Raising a lower bound with T1 and T2 operators, a few at a time: the out-of-plane π and unpaired electrons of nitrogen dioxide

Nitrogen dioxide (NO₂, SMILES O=N[O], with its heavy atoms numbered from the left). Bond lengths in Å: O1–N, N–O3 1.18. We keep 5 electrons in 4 localized ROHF/cc-pVDZ orbitals of the doublet, and freeze the other 18. Filled in the mean field: 1 = π(O1–N), 2 = π(N–O3). Half filled: 3 = σ*(O1–N–O3). Empty: 4 = π*(O1–N–O3).

Let a_p and b_p remove an up and a down electron from orbital p, and E_pq = a_p†a_q + b_p†b_q. Then H = Σ h_pq E_pq + ½ Σ (pq|rs) (E_pq E_rs − δ_qr E_ps) is defined by these rounded integrals, with h_pq = h_qp and (pq|rs) = (qp|rs) = (rs|pq). Any others are set to zero. That can drop small repulsion integrals, apart from their mean field, which we add to h. With that and the rounding, this H is only a model of the active space. Energies are in millihartree.
h11 = −2339, h22 = −2339, h33 = −2237, h44 = −2070, h12 = −137, h14 = 84, h24 = 84
(11|11) = 645, (11|22) = 318, (11|33) = 444, (11|44) = 493, (22|22) = 645, (22|33) = 444, (22|44) = 493, (33|33) = 553, (33|44) = 509, (44|44) = 570
(12|12) = 22, (13|13) = 13, (14|14) = 131, (23|23) = 13, (24|24) = 131, (34|34) = 28
(11|12) = −2, (11|14) = 104, (11|24) = −93, (22|12) = −2, (22|14) = −93, (22|24) = 104, (33|12) = 24, (33|14) = −43, (33|24) = −43, (44|12) = 29, (44|14) = −51, (44|24) = −51
(12|14) = −38, (12|24) = −38, (13|23) = 3, (13|34) = −7, (23|34) = −7

E₀ is the lowest energy of this finite-basis H for 5 electrons with total spin 1/2. ⟨H⟩ is linear in the moments γ_pq = ⟨E_pq⟩ and Γ(pq|rs) = ⟨E_pq E_rs⟩ − δ_qr γ_ps, the spin-free one- and two-electron reduced density matrices (RDMs). As H is real, we can take the state to be real, with γ_pq = γ_qp and Γ(pq|rs) = Γ(rs|pq) = Γ(qp|sr). Minimizing ⟨H⟩ over all values of the moments that meet a chosen set of necessary conditions is a semidefinite program, and gives a lower bound (the variational 2-RDM method, or bootstrap).

Our operators are the excitations E_pq, the triplet excitations M_pq = √6 b_p†a_q, the singlet pairs S_pq = b_q a_p + b_p a_q, the triplet pairs T_pq = √6 a_q a_p, the hole pairs S† and T†, and c_p = √2 a_p and c†. The square roots only clear fractions. Averaging a state over all directions of its spin leaves γ and Γ unchanged, so we always do so, for trial states too. Then γ and Γ determine the averages of our operators' products, through ⟨a_p†a_q⟩ = γ_pq/2, ⟨a_p†b_r†b_s a_q⟩ = [2Γ(pq|rs) + Γ(ps|rq)]/6 and ⟨a_p†a_r†a_s a_q⟩ = [Γ(pq|rs) − Γ(ps|rq)]/6, and the same with a and b exchanged.

The N-representability conditions that we impose are:
- Sum rules, two for the number of electrons and one for the total spin: Σ γ_pp = 5, Σ_r Γ(pq|rr) = 4γ_pq and Σ Γ(pq|qp) = −4.
- The square O†O has ⟨O†O⟩ ≥ 0 for every real combination O of the operators in a chosen basis, so that their moment matrix ⟨A†B⟩ is positive semidefinite. It has a block for each type of operator, and the constant 1 counts as type E. Complete blocks give the P (S, T), Q (S†, T†) and G (E, M) conditions.

For a cubic operator O, the three-body terms cancel in the anticommutator {O†, O} = O†O + OO†, which we take as its square. So ⟨{O†, O}⟩ ≥ 0 is one more condition on the same moments (Erdahl). Cubic operators in the basis get blocks of their own, with entries ⟨{A†, B}⟩. The blocks Ec and Ma hold the products E_pq c_r (spin 1/2) and M_pq a_r (spin 3/2), and if complete they give the T2 condition. Sc and Ta hold S_pq c_r (spin 1/2) and T_pq a_r (spin 3/2), and give T1. Not all are independent, as S_pq c_r + S_qr c_p + S_rp c_q = 0. As in the T2′ condition, block Ec can also take linear operators L′ and L″, through ⟨(O + L′)†(O + L′) + (O + L″)(O + L″)†⟩ ≥ 0.

This H is small enough to diagonalize, so we do that first. To make a trial state, we take the main kets of the exact lowest state, and optimize and round their amplitudes. This trial state, which we don't normalize, gives an upper bound. In its kets, pq creates the singlet pair a_p†b_q† + a_q†b_p†, pp creates a_p†b_p†, and a lone p creates a_p†.
ψ = 500|11 22 3⟩ − 63|11 44 3⟩ − 63|22 44 3⟩ − 17|11 24 3⟩ − 17|14 22 3⟩ − 12|12 44 3⟩ − 9|11 34 2⟩ − 9|22 34 1⟩
Its energy is U ≈ −7358.294, and its correlation energy, counted from its first ket, is 33. The orbitals hold 1.97, 1.97, 1.00 and 0.07 electrons, each rounded separately. By the gap we mean U minus the lower bound, and by a gain or loss a rise or fall of the lower bound. We also use E₀ to judge our progress and decide when to stop.

We start with every linear and quadratic operator in the basis. The bound is then −7359.621.

At each step we look for single operators or small groups that would rule out the current minimizer, and shortlist them, mainly by cheap estimates that use ψ. We try each candidate by solving again, and keep the one that raises the bound most per operator. Those that we show or work through are picked afterwards: the winner, and a sample that favours large gains and violations. Choices are made before rounding, and ties or very near ties are broken arbitrarily. Gains, losses and computed bounds follow from the rounded gaps, so a very small gain or loss shows as zero. Moments, matrix entries, weights and other diagnostics are each rounded from unrounded values, so they can disagree in the last digits, or show as zero when small. Numbers are computed in floating point unless they are called proved. Proved bounds are rounded outwards, and the windows between them come from the printed numbers, as do percentages. By the minimizer we mean the optimal moments, taken near their analytic centre if they aren't unique.

The dual solution is a certificate: it writes ⟨H⟩ as the bound plus nonnegative terms, such as weighted squares. A term's slack is its value in ψ, so the slacks add up to the gap and show where the bound, or ψ, falls short. In a tight certificate, an operator's square can therefore have a large weight only if the operator nearly annihilates ψ. A certificate's split into squares isn't unique, so squares that we quote in different places can come from different splits. If a square averages to −v at the minimizer, forcing it up to zero should raise the bound by about kv²/2, where k is its stiffness. A new operator often gains more than that, since it allows other squares too. One extra solve gives the stiffness of every square: 1/k = gᵀ(∇²Φ)⁻¹g, where g is the gradient of that average with respect to the independent moments, and Φ = −μ Σ log det is the interior-point solver's barrier, summed over the blocks and scalar inequalities, at the central path's point with μ = gap/200.

Step 1. The gap is 1.327. We try 22 candidates, and show 10.
Slack in each block or other part of the certificate, leaving out any that rounds to zero: E 0.65, M 0.36, S 0.18, S† 0.14.
(a) The minimizer has Γ(34|43) = −0.066 (−0.035 in ψ; coefficient 28 in ⟨H⟩). For A = E34c1,
⟨{A†, A}⟩ = 2γ33 − Γ(11|33) + Γ(11|44) + 2Γ(34|43) = −0.022
So O = A has ⟨{O†, O}⟩ = −0.022, against 0.032 in ψ.
Adding E34c1 would give the enlarged matrix the lowest eigenvalue −0.022, whose eigenvector's square has stiffness 2300, which suggests a gain of 0.56. It gains 0.220.
(b) The minimizer has Γ(34|43) = −0.066 (−0.035 in ψ; coefficient 28 in ⟨H⟩), γ44 = 0.069, Γ(33|44) = 0.077 and Γ(44|44) = 0.066. For O = E43c4 + 0.4 E44c3,
⟨{O†, O}⟩ = [2γ44 + Γ(33|44) + 2Γ(34|43) − Γ(44|44)] + 0.16[2γ44 + 2Γ(44|44)] − 0.8[γ44 + Γ(44|44)] = 0.017 + 0.043 − 0.108 = −0.048, against 0.0043 in ψ.
Adding E43c4 and E44c3 would give eigenvalue −0.042 and stiffness 3200, so we expect 2.8, except that a gain can't exceed the gap. They gain 0.619, though neither helps alone.
(c) The minimizer has Γ(34|43) = −0.066 (−0.035 in ψ; coefficient 28 in ⟨H⟩). For A = S34c1 and B = S34c2,
⟨{A†, A}⟩ = 4 − 2γ11 − 2γ33 − 2γ44 + Γ(11|33) + Γ(11|44) + 2Γ(33|44) + 2Γ(34|43) = −0.020
⟨{A†, B}⟩ = −2γ12 + Γ(12|33) + Γ(12|44) = 0.012, ⟨{B†, B}⟩ = 4 − 2γ22 − 2γ33 − 2γ44 + Γ(22|33) + Γ(22|44) + 2Γ(33|44) + 2Γ(34|43) = −0.020
So O = A − B has ⟨{O†, O}⟩ = −0.064, against 0.040 in ψ.
Adding S34c1 and S34c2 would give eigenvalue −0.031 and stiffness 1900, so we expect 0.91. They gain 0.333, and separately they gain 0.197 and 0.197.
Gains from other candidates: E34c2 → 0.220; M12a3 and M21a3 → 0.463; M12a4 and M41a2 → 0.015; M21a4 and M41a2 → 0.015; S14c3, S34c1 and S34c2 → 0.341; S34c2 → 0.197; T12a4 → 0.039.
We keep E43c4 and E44c3. The new certificate has E44c3 in the square of E43c4 + 0.5 E44c3, with weight 14.

Step 2. The gap is 0.708. We try 24 candidates, and show 9.
Terms with most slack, taking at most one from each block: the square of S13† + S23† − 0.15 S34† with weight 10 has 0.23; the square of S44 + 0.14 S33 + 0.13 S11 + 0.13 S22 + … with weight 45 has 0.17.
(a) The minimizer has Γ(12|44) = 0.0188 (0.0217 in ψ; coefficient 58 in ⟨H⟩) and Γ(11|44) = 0.064 (0.069 in ψ). For A = S44c1, B = S44c2, C = S11c2 and D = S22c1,
⟨{A†, A}⟩ = 8 − 4γ11 − 8γ44 + 4Γ(11|44) + 4Γ(44|44) = 0.123
⟨{A†, B}⟩ = −4γ12 + 4Γ(12|44) = 0.037, ⟨{B†, B}⟩ = 8 − 4γ22 − 8γ44 + 4Γ(22|44) + 4Γ(44|44) = 0.123
⟨{A†, C}⟩ = −4Γ(14|24) = −0.172, ⟨{B†, C}⟩ = 4Γ(14|14) = −0.987, ⟨{C†, C}⟩ = 8 − 8γ11 − 4γ22 + 4Γ(11|11) + 4Γ(11|22) = 7.73
⟨{A†, D}⟩ = 4Γ(24|24) = −0.987, ⟨{B†, D}⟩ = −4Γ(14|24) = −0.172, ⟨{C†, D}⟩ = 4γ12 − 4Γ(11|12) − 4Γ(12|22) = 0.00, ⟨{D†, D}⟩ = 8 − 4γ11 − 8γ22 + 4Γ(11|22) + 4Γ(22|22) = 7.73
So O = A + B + 0.15C + 0.15D has ⟨{O†, O}⟩ = −0.028, against 0.0006 in ψ.
Adding S11c2, S22c1, S44c1 and S44c2 would give eigenvalue −0.014 and stiffness 4400, so we expect 0.43. They gain 0.305.
(b) The minimizer has Γ(11|44) = 0.064 (0.069 in ψ) and Γ(22|44) = 0.064 (0.069 in ψ). For A = T12a4,
⟨{A†, A}⟩ = 6 − 3γ11 − 3γ22 − 3γ44 + Γ(11|22) + Γ(11|44) − Γ(12|21) − Γ(14|41) + Γ(22|44) − Γ(24|42) = −0.0023
So O = A has ⟨{O†, O}⟩ = −0.0023, against 0.0019 in ψ.
Adding T12a4 would give eigenvalue −0.0023 and stiffness 46000, so we expect 0.12. It gains 0.071.
Gains from other candidates: E14c3 → 0.017; E24c3 → 0.017; E41c3 → 0.017; E42c3 → 0.017; M12a4, M21a4, M22a4 and M41a2 → 0.134; M21a4, M31a3 and M41a2 → 0.076; S11c2, S22c1 and S44c2 → 0.094.
We keep S11c2, S22c1, S44c1 and S44c2. To see why S44c2 and S11c2 go together, note that S44c2|22 44 3⟩ = S11c2|11 22 3⟩. These kets have amplitudes −63 and 500 in ψ, so they cancel in S44c2 + 0.13 S11c2. Its square averages to 0.0047 in ψ, against 0.13 for S44c2 alone. The new certificate has S11c2 in the square of S44c2 + 0.99 S44c1 + 0.15 S11c2 + 0.15 S22c1, with weight 20, and its cross terms with S11c2 supply 24 of the coefficient 131 of Γ(14|14) in ⟨H⟩.

Step 3. The gap is 0.403. We try 26 candidates, and show 9.
Terms with most slack: the square of M44 + 0.85 M14 + 0.85 M24 − 0.37 M12 + … with weight 31 has 0.13; the square of S13† + S23† − 0.14 S34† with weight 4.8 has 0.10; the square of S44 + 0.5 S33 + 0.12 S11 + 0.12 S22 + … with weight 13 has 0.05.
(a) The minimizer has Γ(34|34) = −0.0033 (0.0000 in ψ; coefficient 28 in ⟨H⟩) and Γ(11|44) = 0.0665 (0.0685 in ψ). For A = S44c1, B = S33c1 and C = S22c1,
⟨{A†, A}⟩ = 8 − 4γ11 − 8γ44 + 4Γ(11|44) + 4Γ(44|44) = 0.1275
⟨{A†, B}⟩ = 4Γ(34|34) = −0.0131, ⟨{B†, B}⟩ = 8 − 4γ11 − 8γ33 + 4Γ(11|33) + 4Γ(33|33) = 0.013
⟨{A†, C}⟩ = 4Γ(24|24) = −0.976, ⟨{B†, C}⟩ = 4Γ(23|23) = 0.002, ⟨{C†, C}⟩ = 8 − 4γ11 − 8γ22 + 4Γ(11|22) + 4Γ(22|22) = 7.72
So O = A + 0.7B + 0.13C has ⟨{O†, O}⟩ = −0.0074, against 0.0047 in ψ.
Adding S33c1 would give eigenvalue −0.0078 and stiffness 9500, so we expect 0.29. It gains 0.073.
(b) The minimizer has Γ(13|34) = 0.069 (0.050 in ψ; coefficient −14 in ⟨H⟩) and Γ(23|34) = 0.069 (0.050 in ψ; coefficient −14 in ⟨H⟩). For A = M41a4, B = M42a4 and C = M33a4,
⟨{A†, A}⟩ = 3γ44 − Γ(11|44) − 2Γ(14|41) − 3Γ(44|44) = 0.0062
⟨{A†, B}⟩ = −Γ(12|44) − 2Γ(14|42) = −0.0030, ⟨{B†, B}⟩ = 3γ44 − Γ(22|44) − 2Γ(24|42) − 3Γ(44|44) = 0.0062
⟨{A†, C}⟩ = −2Γ(13|34) − Γ(14|33) = −0.092, ⟨{B†, C}⟩ = −2Γ(23|34) − Γ(24|33) = −0.092, ⟨{C†, C}⟩ = 3γ33 − 3Γ(33|33) − Γ(33|44) − 2Γ(34|43) = 2.99
So O = A + B + 0.06C has ⟨{O†, O}⟩ = −0.0049, against 0.0045 in ψ.
Adding M33a4, M41a4 and M42a4 would give eigenvalue −0.0025 and stiffness 16000, so we expect 0.050. They gain 0.071, though none of them helps alone.
Gains from other candidates: E14c3 → 0.011; E24c3 → 0.011; E42c3 → 0.011; S11c4 → 0.010; S14c2 → 0.002; S24c1 → 0.002; S33c2 → 0.073.
We keep S33c1, which takes three electrons from π(O1–N) and σ*(O1–N–O3).

Step 4. The gap is 0.330. We try 27 candidates, and show 12.
Slack by part: E 0.011, M 0.198, S† 0.089, Ec 0.018, Sc 0.014.
(a) The minimizer has Γ(34|43) = −0.0366 (−0.0351 in ψ; coefficient 28 in ⟨H⟩) and γ44 = 0.0662 (0.0668 in ψ). For A = E43c4, B = E44c3 and C = E24c3,
⟨{A†, A}⟩ = 2γ44 + Γ(33|44) + 2Γ(34|43) − Γ(44|44) = 0.0647
⟨{A†, B}⟩ = −γ44 − Γ(44|44) = −0.1294, ⟨{B†, B}⟩ = 2γ44 + 2Γ(44|44) = 0.2589
⟨{A†, C}⟩ = −γ24 − Γ(23|34) − Γ(24|44) = −0.028, ⟨{B†, C}⟩ = 2γ24 − Γ(24|33) + 2Γ(24|44) = −0.035, ⟨{C†, C}⟩ = 2γ22 − Γ(22|33) + 2Γ(24|42) + Γ(33|44) = 1.97
So O = A + 0.5B + 0.02C has ⟨{O†, O}⟩ = −0.0010, against 0.0013 in ψ.
Adding E24c3 would give eigenvalue −0.00082 and stiffness 42000, so we expect 0.014. It gains 0.010.
(b) The minimizer has Γ(23|34) = 0.067 (0.050 in ψ; coefficient −14 in ⟨H⟩) and γ44 = 0.0662 (0.0668 in ψ). For A = M41a4, B = M42a4 and C = M33a4,
⟨{A†, A}⟩ = 3γ44 − Γ(11|44) − 2Γ(14|41) − 3Γ(44|44) = 0.0061
⟨{A†, B}⟩ = −Γ(12|44) − 2Γ(14|42) = −0.0031, ⟨{B†, B}⟩ = 3γ44 − Γ(22|44) − 2Γ(24|42) − 3Γ(44|44) = 0.0061
⟨{A†, C}⟩ = −2Γ(13|34) − Γ(14|33) = −0.089, ⟨{B†, C}⟩ = −2Γ(23|34) − Γ(24|33) = −0.090, ⟨{C†, C}⟩ = 3γ33 − 3Γ(33|33) − Γ(33|44) − 2Γ(34|43) = 2.99
So O = A + B + 0.06C has ⟨{O†, O}⟩ = −0.0047, against 0.0045 in ψ.
Adding M33a4, M41a4 and M42a4 would give eigenvalue −0.0023 and stiffness 26000, so we expect 0.069. They gain 0.068, though none of them helps alone.
Gains from other candidates: E13c4 → 0.003; E14c3 → 0.010; E41c3 → 0.010; E42c3 → 0.010; M11a3, M12a3 and M21a3 → 0.026; S11c4 → 0.011; S11c4, S14c2 and S22c4 → 0.045; S11c4 and S22c4 → 0.034; S22c4 → 0.011; S33c2 → 0.003.
We keep M33a4, M41a4 and M42a4.

Step 5. The gap is 0.262. We try 33 candidates, and show 8.
add | lowest eigenvector of the enlarged matrix | eigenvalue −v | eigenvector's square in ψ | k | kv²/2 | gain
E13c4, E43c1 | 0.9 E43c4 + 0.4 E44c3 + 0.011 E43c1 − 0.009 E13c4 | −0.00036 | 0.0011 | 110000 | 0.007 | 0.005
E14c3 | 0.9 E43c4 + 0.4 E44c3 + 0.018 E14c3 | −0.00061 | 0.0011 | 55000 | 0.010 | 0.007
E24c3 | 0.9 E43c4 + 0.4 E44c3 + 0.018 E24c3 | −0.00067 | 0.0011 | 51000 | 0.011 | 0.008
E42c3 | 0.9 E43c4 + 0.4 E44c3 − 0.018 E42c3 | −0.00067 | 0.0011 | 51000 | 0.011 | 0.008
M11a3, M12a3, M21a3 | 0.6 M11a3 − 0.5 M21a3 − 0.5 M12a3 | −0.0058 | 0.0018 | 1000 | 0.017 | 0.023
M11a3, M12a3, M21a3, M22a3 | 0.5 M21a3 + 0.5 M12a3 − 0.5 M11a3 − 0.5 M22a3 | −0.011 | <0.0001 | 1400 | 0.085 | 0.060
M12a3, M21a3, M22a3 | 0.6 M22a3 − 0.6 M21a3 − 0.6 M12a3 | −0.0053 | 0.0017 | 1100 | 0.015 | 0.022
S11c4, S33c2 | 0.8 S44c2 + 0.6 S44c1 + 0.1 S33c2 + 0.1 S11c2 + … | −0.00038 | 0.000085 | 74000 | 0.005 | 0.012
We keep M11a3, M12a3, M21a3 and M22a3. Since M12a3 puts an electron into the nearly full π(O1–N), and its adjoint puts an electron into the nearly full π(N–O3), both nearly annihilate ψ, and its square averages to only 0.093 there. The new certificate has M12a3 in the square of M21a3 + M12a3 − 0.74 M11a3 − 0.71 M22a3, with weight 2.7.

Step 6. The gap is 0.202. We try 41 candidates, and show 6.
Slack by part: E 0.022, M 0.076, S† 0.002, Ec 0.010, Ma 0.079, Sc 0.013.
add | eigenvector | −v | in ψ | k | kv²/2 | gain
E12c3, E13c2, E13c4, E23c1 | 0.8 E43c4 + 0.4 E44c3 + 0.3 E13c2 + 0.3 E23c1 + … | −0.0012 | 0.00086 | 14000 | 0.010 | 0.009
E24c3 | 0.9 E43c4 + 0.4 E44c3 + 0.019 E24c3 | −0.00071 | 0.0011 | 28000 | 0.007 | 0.005
E42c3 | 0.9 E43c4 + 0.4 E44c3 − 0.019 E42c3 | −0.00071 | 0.0011 | 27000 | 0.007 | 0.005
M13a4, M23a4, M41a3, M42a3, M43a4 | M43a4 − 0.05 M12a3 − 0.05 M21a3 + 0.04 M13a4 + … | −0.0019 | 0.00029 | 21000 | 0.038 | 0.046
M43a4 | 0.6 M21a3 + 0.6 M12a3 − 0.4 M11a3 − 0.08 M43a4 + … | −0.000082 | 0.0000036 | 60000 | <0.001 | 0.001
S22c4 | 0.7 S44c1 + 0.7 S44c2 + 0.1 S22c1 − 0.04 S22c4 + … | −0.00017 | 0.000088 | 980000 | 0.014 | 0.007
We keep M13a4, M23a4, M41a3, M42a3 and M43a4.

Step 7. The gap is 0.156. We try 27 candidates, and show 9.
Terms with most slack: the square of E43c4 + 0.5 E44c3 with weight 33 has 0.056; the square of M24 + 0.99 M14 + 0.41 M12 + 0.41 M21 + … with weight 62 has 0.040; the square of E14 − 0.89 E24 + 0.83 E21 − 0.83 E12 + … with weight 20 has 0.019.
add | eigenvector | −v | in ψ | k | kv²/2 | gain
E13c4 | 0.9 E43c4 + 0.4 E44c3 − 0.006 E13c4 | −0.000079 | 0.0014 | 260000 | 0.001 | 0.002
E14c3 | 0.9 E43c4 + 0.4 E44c3 + 0.017 E14c3 | −0.00057 | 0.0010 | 100000 | 0.016 | 0.017
E23c1 | 0.9 E43c4 + 0.4 E44c3 + 0.022 E23c1 | −0.000032 | 0.0013 | 2000000 | 0.001 | 0.001
E24c3 | 0.9 E43c4 + 0.4 E44c3 + 0.017 E24c3 | −0.00056 | 0.0010 | 100000 | 0.016 | 0.017
E41c3 | 0.9 E43c4 + 0.4 E44c3 − 0.017 E41c3 | −0.00057 | 0.0011 | 100000 | 0.016 | 0.017
E43c1 | 0.9 E43c4 + 0.4 E44c3 + 0.01 E43c1 | −0.00021 | 0.0011 | 440000 | 0.010 | 0.007
E43c2 | 0.9 E43c4 + 0.4 E44c3 + 0.011 E43c2 | −0.00022 | 0.0011 | 430000 | 0.010 | 0.008
S11c4 | 0.7 S44c1 + 0.7 S44c2 + 0.1 S22c1 − 0.04 S11c4 + … | −0.00019 | 0.000087 | 1100000 | 0.020 | 0.008
S11c4, S33c2 | 0.8 S44c2 + 0.6 S44c1 + 0.1 S33c2 + 0.1 S11c2 + … | −0.00035 | 0.000086 | 80000 | 0.005 | 0.011
We keep E14c3, which takes two electrons from σ*(O1–N–O3) and π*(O1–N–O3) and puts one into π(O1–N).

Step 8. The gap is 0.139. We try 26 candidates, and show 10.
(a) The minimizer has Γ(23|34) = 0.066 (0.050 in ψ; coefficient −14 in ⟨H⟩). For A = M21a4, B = M41a2 and C = M31a3,
⟨{A†, A}⟩ = 3γ22 − 2Γ(11|22) + Γ(11|44) − Γ(12|21) − Γ(14|41) − 2Γ(22|44) − Γ(24|42) = 0.0917
⟨{A†, B}⟩ = −3Γ(24|24) = 0.7267, ⟨{B†, B}⟩ = 3γ44 + Γ(11|22) − 2Γ(11|44) − Γ(12|21) − Γ(14|41) − 2Γ(22|44) − Γ(24|42) = 5.792
⟨{A†, C}⟩ = −2Γ(23|34) − Γ(24|33) = −0.088, ⟨{B†, C}⟩ = −2Γ(23|34) − Γ(24|33) = −0.09, ⟨{C†, C}⟩ = 3γ33 − Γ(11|33) − 2Γ(13|31) − 3Γ(33|33) = 2.98
So O = A − 0.13B + 0.03C has ⟨{O†, O}⟩ = −0.0013, against 0.0017 in ψ.
Adding M21a4, M31a3 and M41a2 would give eigenvalue −0.0015 and stiffness 11000, so we expect 0.012. They gain 0.013, though none of them helps alone.
(b) The minimizer has Γ(34|43) = −0.0363 (−0.0351 in ψ; coefficient 28 in ⟨H⟩). For A = E43c4, B = E44c3 and C = E42c3,
⟨{A†, A}⟩ = 2γ44 + Γ(33|44) + 2Γ(34|43) − Γ(44|44) = 0.06546
⟨{A†, B}⟩ = −γ44 − Γ(44|44) = −0.13013, ⟨{B†, B}⟩ = 2γ44 + 2Γ(44|44) = 0.2603
⟨{A†, C}⟩ = Γ(23|34) − Γ(24|44) = 0.061, ⟨{B†, C}⟩ = Γ(24|33) + 2Γ(24|44) = −0.034, ⟨{C†, C}⟩ = 2γ44 + Γ(22|33) + 2Γ(24|42) − Γ(33|44) = 1.97
So O = A + 0.5B − 0.02C has ⟨{O†, O}⟩ = −0.00057, against 0.0013 in ψ.
Adding E42c3 would give eigenvalue −0.00083 and stiffness 87000, so we expect 0.030. It gains 0.027.
Gains from other candidates: E13c4 → 0.004; E23c4 → 0.006; E24c3 → 0.026; E43c2 → 0.006; S11c4 → 0.008; S11c4 and S33c2 → 0.011; S22c4 → 0.008; S33c2 → 0.003.
We keep E42c3, which takes two electrons from π(N–O3) and σ*(O1–N–O3) and puts one into π*(O1–N–O3).

Step 9. The gap is 0.112. We try 24 candidates, and show 7.
Terms with most slack: the square of E43c4 + 0.5 E44c3 + … with weight 34 has 0.028; the square of M24 + 0.96 M14 + 0.52 M21 + 0.52 M12 + … with weight 54 has 0.027.
add | eigenvector | −v | in ψ | k | kv²/2 | gain
E41c3 | 0.9 E43c4 + 0.4 E44c3 − 0.012 E41c3 + … | −0.00027 | 0.00048 | 480000 | 0.017 | 0.010
E24c3 | 0.9 E43c4 + 0.4 E44c3 + 0.012 E24c3 + … | −0.00027 | 0.00047 | 480000 | 0.017 | 0.010
E43c1 | 0.9 E43c4 + 0.4 E44c3 + 0.01 E43c1 + … | −0.00018 | 0.00047 | 510000 | 0.008 | 0.007
M12a4, M32a3, M41a2 | M12a4 + 0.1 M41a4 + 0.1 M41a2 + 0.019 M32a3 + … | −0.00093 | 0.0011 | 13000 | 0.006 | 0.006
S11c4 | 0.7 S44c1 + 0.7 S44c2 + 0.1 S22c1 − 0.04 S11c4 + … | −0.00020 | 0.000086 | 1200000 | 0.024 | 0.008
S22c4 | 0.7 S44c1 + 0.7 S44c2 + 0.1 S22c1 − 0.04 S22c4 + … | −0.00020 | 0.000086 | 1100000 | 0.022 | 0.008
S33c2 | 0.8 S44c2 + 0.6 S44c1 + 0.1 S33c2 + 0.1 S11c2 + … | −0.00014 | 0.00028 | 76000 | 0.001 | 0.003
We keep E41c3, which takes two electrons from π(O1–N) and σ*(O1–N–O3) and puts one into π*(O1–N–O3).

Step 10. The gap is 0.102. We try 24 candidates, and show 6.
Slack by part: E 0.021, M 0.043, S† 0.003, Ec 0.020, Ma 0.002, Sc 0.013.
add | eigenvector | −v | in ψ | k | kv²/2 | gain
E11c3, E13c1, E24c3 | 0.9 E43c4 + 0.4 E44c3 + 0.2 E13c1 + 0.09 E11c3 + … | −0.00051 | 0.00020 | 98000 | 0.013 | 0.016
E24c3 | 0.9 E43c4 + 0.4 E44c3 + 0.014 E24c3 + … | −0.00034 | 0.00027 | 420000 | 0.024 | 0.013
M21a4, M31a3, M41a2 | M21a4 + 0.1 M42a4 − 0.1 M41a2 + 0.02 M31a3 + … | −0.00095 | 0.0011 | 16000 | 0.007 | 0.007
S12c4 | 0.7 S44c1 + 0.7 S44c2 − 0.1 S12c4 + 0.1 S22c1 + … | −0.00012 | 0.00013 | 730000 | 0.005 | 0.005
S22c4 | 0.7 S44c1 + 0.7 S44c2 + 0.1 S22c1 − 0.04 S22c4 + … | −0.00020 | 0.000086 | 1200000 | 0.024 | 0.008
S22c4, S33c2 | 0.8 S44c2 + 0.6 S44c1 + 0.1 S33c2 + 0.1 S11c2 + … | −0.00034 | 0.000083 | 78000 | 0.005 | 0.011
We keep E24c3, which takes two electrons from σ*(O1–N–O3) and π*(O1–N–O3) and puts one into π(N–O3).

Step 11. The gap is 0.089. We try 24 candidates, and show 8.
add | eigenvector | −v | in ψ | k | kv²/2 | gain
E11c3, E13c1 | 0.9 E43c4 + 0.4 E44c3 + 0.2 E13c1 + 0.08 E11c3 + … | −0.00014 | 0.00017 | 200000 | 0.002 | 0.003
E23c4 | 0.9 E43c4 + 0.4 E44c3 + 0.007 E23c4 + … | −0.000067 | 0.00017 | 650000 | 0.001 | 0.002
M12a4, M32a3, M41a2 | M12a4 + 0.1 M41a2 + 0.1 M41a4 + 0.018 M32a3 + … | −0.00083 | 0.0011 | 16000 | 0.006 | 0.005
S11c4 | 0.7 S44c1 + 0.7 S44c2 + 0.1 S22c1 − 0.04 S11c4 + … | −0.00020 | 0.000086 | 1300000 | 0.026 | 0.008
S11c4, S33c2 | 0.8 S44c2 + 0.6 S44c1 + 0.1 S33c2 + 0.1 S11c2 + … | −0.00032 | 0.000084 | 100000 | 0.005 | 0.010
S12c4, S33c2 | 0.8 S44c2 + 0.6 S44c1 − 0.1 S12c4 + 0.1 S33c2 + … | −0.00023 | 0.00013 | 100000 | 0.003 | 0.006
S14c2 | 0.7 S44c2 + 0.7 S44c1 + 0.1 S14c2 + 0.1 S11c2 + … | −0.000042 | 0.00020 | 130000 | <0.001 | 0.000
S22c4 | 0.7 S44c1 + 0.7 S44c2 + 0.1 S22c1 − 0.04 S22c4 + … | −0.00020 | 0.000086 | 1200000 | 0.024 | 0.008
We keep S11c4, which takes three electrons from π(O1–N) and π*(O1–N–O3). Since S11c4 takes an electron from the nearly empty π*(O1–N–O3), and its adjoint puts an electron into the nearly full π(O1–N), both nearly annihilate ψ, and its square averages to only 0.13 there. The new certificate has S11c4 in the square of S44c1 + 0.93 S44c2 + 0.15 S22c1 − 0.05 S11c4 + …, with weight 23.

Step 12. The gap is 0.081. We try 23 candidates, and show 9.
Terms with most slack: the square of M24 + 0.92 M14 + 0.61 M21 + 0.6 M12 + … with weight 43 has 0.025; the square of E24 − 0.94 E14 − 0.83 E21 + 0.83 E12 + … with weight 19 has 0.019.
add | eigenvector | −v | in ψ | k | kv²/2 | gain
E13c2, E21c3, E23c1 | 0.8 E43c4 + 0.4 E44c3 + 0.2 E23c1 + 0.2 E13c2 + … | −0.00032 | 0.00013 | 70000 | 0.004 | 0.008
E13c4 | 0.9 E43c4 + 0.4 E44c3 + 0.007 E13c4 + … | −0.000064 | 0.00017 | 690000 | 0.001 | 0.002
E23c4 | 0.9 E43c4 + 0.4 E44c3 + 0.006 E23c4 + … | −0.000061 | 0.00017 | 720000 | 0.001 | 0.002
E43c1 | 0.9 E43c4 + 0.4 E44c3 + 0.006 E43c1 + … | −0.000060 | 0.00017 | 710000 | 0.001 | 0.002
E43c2 | 0.9 E43c4 + 0.4 E44c3 + 0.006 E43c2 + … | −0.000055 | 0.00017 | 760000 | 0.001 | 0.002
M12a4, M32a3, M41a2 | M12a4 + 0.1 M41a2 + 0.1 M41a4 + 0.06 M42a4 + … | −0.00085 | 0.0011 | 17000 | 0.006 | 0.006
S14c2 | 0.7 S44c1 + 0.6 S44c2 − 0.2 S14c2 + 0.1 S33c1 + … | −0.000074 | 0.00010 | 79000 | <0.001 | 0.000
S24c1 | 0.8 S44c1 + 0.6 S44c2 + 0.2 S24c1 + 0.1 S33c1 + … | −0.000079 | 0.000091 | 59000 | <0.001 | 0.000
S33c2 | 0.8 S44c2 + 0.6 S44c1 + 0.1 S33c2 + 0.1 S11c2 + … | −0.00014 | 0.000085 | 70000 | 0.001 | 0.002
We keep E13c2, E21c3 and E23c1.

With 27 operators added, the bound is −7358.367 and the gap is 0.073. We stop here, because little is left to gain in this way.

To judge what completing one block would gain, we can add up kv²/2 over the negative eigenvectors that it would have at the last minimizer:
block | lowest eigenvalue | Σ kv²/2 | gain
Ec | −0.0071 | 0.24 | 0.071
Ma | −0.0013 | 0.022 | 0.022
Sc | −0.00033 | 0.001 | 0.004
Ta | 0.0052 | 0 | 0.000
Completing every cubic block would leave a gap of 0.002.

To see which of the first 11 choices still matter, we take each out of the final basis in turn:
operators | gain when added | loss if removed now
E43c4, E44c3 | 0.619 | 0.174
S11c2, S22c1, S44c1, S44c2 | 0.305 | 0.330
S33c1 | 0.073 | 0.071
M33a4, M41a4, M42a4 | 0.068 | 0.000
M11a3, M12a3, M21a3, M22a3 | 0.060 | 0.062
M13a4, M23a4, M41a3, M42a3, M43a4 | 0.046 | 0.104
E14c3 | 0.017 | 0.012
E42c3 | 0.027 | 0.009
E41c3 | 0.010 | 0.011
E24c3 | 0.013 | 0.009
S11c4 | 0.008 | 0.007

Call an orbital full if it holds over 1.5 electrons in ψ, empty if under 0.5, and otherwise half-full. This is what the bound loses when a whole class of operators is taken out of the basis, leaving aside the constant and any linear operators:
block | takes electrons from | puts them into | operators | loss
Ec | full, half-full | full | 3 | 0.008
Ec | empty, half-full | full | 2 | 0.020
Ec | full, half-full | empty | 2 | 0.019
Ec | empty, half-full | empty | 2 | 0.174
Ma | full, half-full | full | 4 | 0.062
Ma | empty, half-full | full | 2 | 0.103
Ma | empty, half-full | half-full | 1 | 0.000
Ma | full, half-full | empty | 2 | 0.103
Ma | empty, full | empty | 2 | 0.000
Ma | empty, half-full | empty | 1 | 0.104
Sc | full, full, full | – | 2 | 0.330
Sc | empty, full, full | – | 1 | 0.007
Sc | full, half-full, half-full | – | 1 | 0.071
Sc | empty, empty, full | – | 2 | 0.330

The sum-of-squares certificate for the conditions that we chose, rounded to rational numbers and verified in exact arithmetic, proves E₀ ≥ −7358.367. These are some of its main squares:
weight | operator | slack
64 | M14 + 0.92 M24 + 0.32 M12 + 0.32 M21 + … | 0.024
48 | S11† + 0.98 S22† − 0.45 S12† + 0.26 S44† + … | 0.0001
34 | E43c4 + 0.5 E44c3 + 0.13 E23c1 + 0.13 E13c2 + … | 0.003
28 | M43a4 − 0.04 M21a3 − 0.04 M12a3 + 0.03 M23a4 + … | 0.002
22 | S44c1 + 0.95 S44c2 + 0.15 S22c1 + 0.14 S11c2 + … | 0.004
2.1 | M21a3 + M12a3 − 0.91 M11a3 − 0.61 M22a3 + … | 0.001
Note that S44c1|11 44 3⟩ = S22c1|11 22 3⟩. These kets have amplitudes −63 and 500 in ψ, so they cancel in S44c1 + 0.13 S22c1. Its square averages to 0.0047 in ψ, against 0.13 for S44c1 alone.

With the trial state, we have proved −7358.367 ≤ E₀ ≤ −7358.294, a window of 0.073, or 0.22% of ψ's correlation energy. Our earlier diagonalization gave E₀ ≈ −7358.297, so the lower bound is off by 0.070 and the upper by 0.003.